Randomly cut springs in a harmonic edge-centred honeycomb lattice: the zero-point energy

Atoms of mass 1 (A) and 2 (B) on the infinite edge-centred honeycomb lattice (A sites at the corners of hexagons and B sites on their edges) have one displacement x each. An A site (2/5 of all) has 3 neighbours, and a B site has 2 neighbours. A bond costs ½K(x_i − x_j)², with K = 1, and each site has a tether x². Independently, with probability 1/4, each bond is removed.
Bound the quantum ground-state energy per atom, e, with ħ = 1.

Bounds and ranges, including those in percent, are rounded outwards (lower ends down, upper ends up). Gaps and other percentages come from the printed bounds.

Let ξ = 1 or 0 be the factor on a bond's stiffness, so that ξ_k = ⟨ξᵏ⟩ = 3/4 for every k ≥ 1. With D the force-constant matrix in mass-weighted coordinates, e = ½ tr √D per atom. This is 0.857566 to 0.857567 if every ξ = 1, and 0.582842 to 0.582843 if every ξ = 0. It is jointly concave in the ξ's and, as a trace norm, jointly convex in their square roots. By Jensen's inequality, the uniform crystal with ξ = 3/4 gives e ≤ 0.7996, and that with ξ = 9/16 = ⟨√ξ⟩² gives e ≥ 0.7525. Raising one ξ lowers D^(−1/2), and with it the slope of e in any other, so e is also concave in the probability. Two pure domains thus give e ≥ 3/4 × 0.857566 + 1/4 × 0.582842 ≥ 0.7888.

At most μ₀ = 1 mode per atom can have ω > 0. The moments μ_k = tr Dᵏ per atom are sums over closed walks on the springs. Staying on one has the weight K(1/m_i + 1/m_j), and stepping to another at the same atom ±K/m (a tether is a spring with one end fixed). Using one bond j times brings a factor ξ_j:
μ₁ = 1.4 + 1.8ξ₁ = 11/4
μ₂ = 2.2 + 6ξ₁ + 2.7ξ₂ + 2.7ξ₁² = 10.24375
μ₃ = 3.8 + 16.2ξ₁ + (27/2)ξ₂ + 15.3ξ₁² + 4.05ξ₃ + 12.15ξ₁ξ₂ + 2.4ξ₁³ = 45.565625
μ₄ = 7 + 40.8ξ₁ + 47.4ξ₂ + 59.4ξ₁² + 27ξ₃ + 88.2ξ₁ξ₂ + 19.2ξ₁³ + 6.075ξ₄ + 24.3ξ₁ξ₃ + (117/8)ξ₂² + 21.6ξ₁²ξ₂ = 220.0890625

Now 2e sums ω over the modes, and μ_k sums ω²ᵏ. By Hölder's inequality, e ≤ ½√(μ₀μ₁) ≤ 0.8292 and e ≥ ½√(μ₁³/μ₂) ≥ 0.7124. Polynomials that are nonnegative for ω ≥ 0 and have no odd power beyond ω, summed over the modes, do better:
(ω − 1.5)²(ω − 2)²(ω² + 7ω + 15.25) = ω⁶ − 15.5ω⁴ + 140.3125ω² − 257.25ω + 137.25 ≥ 0, so 514.5e ≤ 137.25μ₀ + 140.3125μ₁ − 15.5μ₂ + μ₃, or e ≤ 0.7967.
ω(ω − 1.5)²(ω − 2.5)²(316ω³ + 2528ω² + 7201ω + 7680) = 316ω⁸ − 5597ω⁶ + 36387.25ω⁴ − 129135.9375ω² + 108000ω ≥ 0, so 216000e ≥ 129135.9375μ₁ − 36387.25μ₂ + 5597μ₃ − 316μ₄, or e ≥ 0.7771.

Such polynomials with n double roots need the moments up to μ_2n, and the best roots are Gauss nodes. The moments are exact, from an expansion in the fluctuations of ξ with the listed number of terms.
n | μ_2n/μ_(2n−1) | terms | e ≥ | e ≤ | gap/upper bound | seconds from n − 1 to n
2 | 4.83 | 79 | 0.7861 | 0.7948 | 1.1% | 0.002
3 | 5.13 | 300 | 0.79263 | 0.79377 | 0.14% | 0.002
4 | 5.25 | 1078 | 0.793486 | 0.793650 | 0.021% | 0.005
5 | 5.33 | 3740 | 0.793618 | 0.793640 | 0.0028% | 0.01
6 | 5.38 | 12739 | 0.793634 | 0.793639 | 0.00063% | 0.04
In all, 0.793634 ≤ e ≤ 0.793639.

The random mixture lies 0.601% to 0.603% above two pure domains. At other probabilities, with n = 9:
probability | μ₁ | μ₂ | e ≥ | e ≤ | excess over domains
0.1 | 3.02 | 12.217 | 0.832361 | 0.832362 | 0.273% to 0.274%
0.5 | 2.3 | 7.225 | 0.726603 | 0.726604 | 0.888% to 0.889%
0.75 | 1.85 | 4.54375 | 0.656365 | 0.656366 | 0.743% to 0.744%
0.9 | 1.58 | 3.097 | 0.612650 | 0.612651 | 0.382% to 0.383%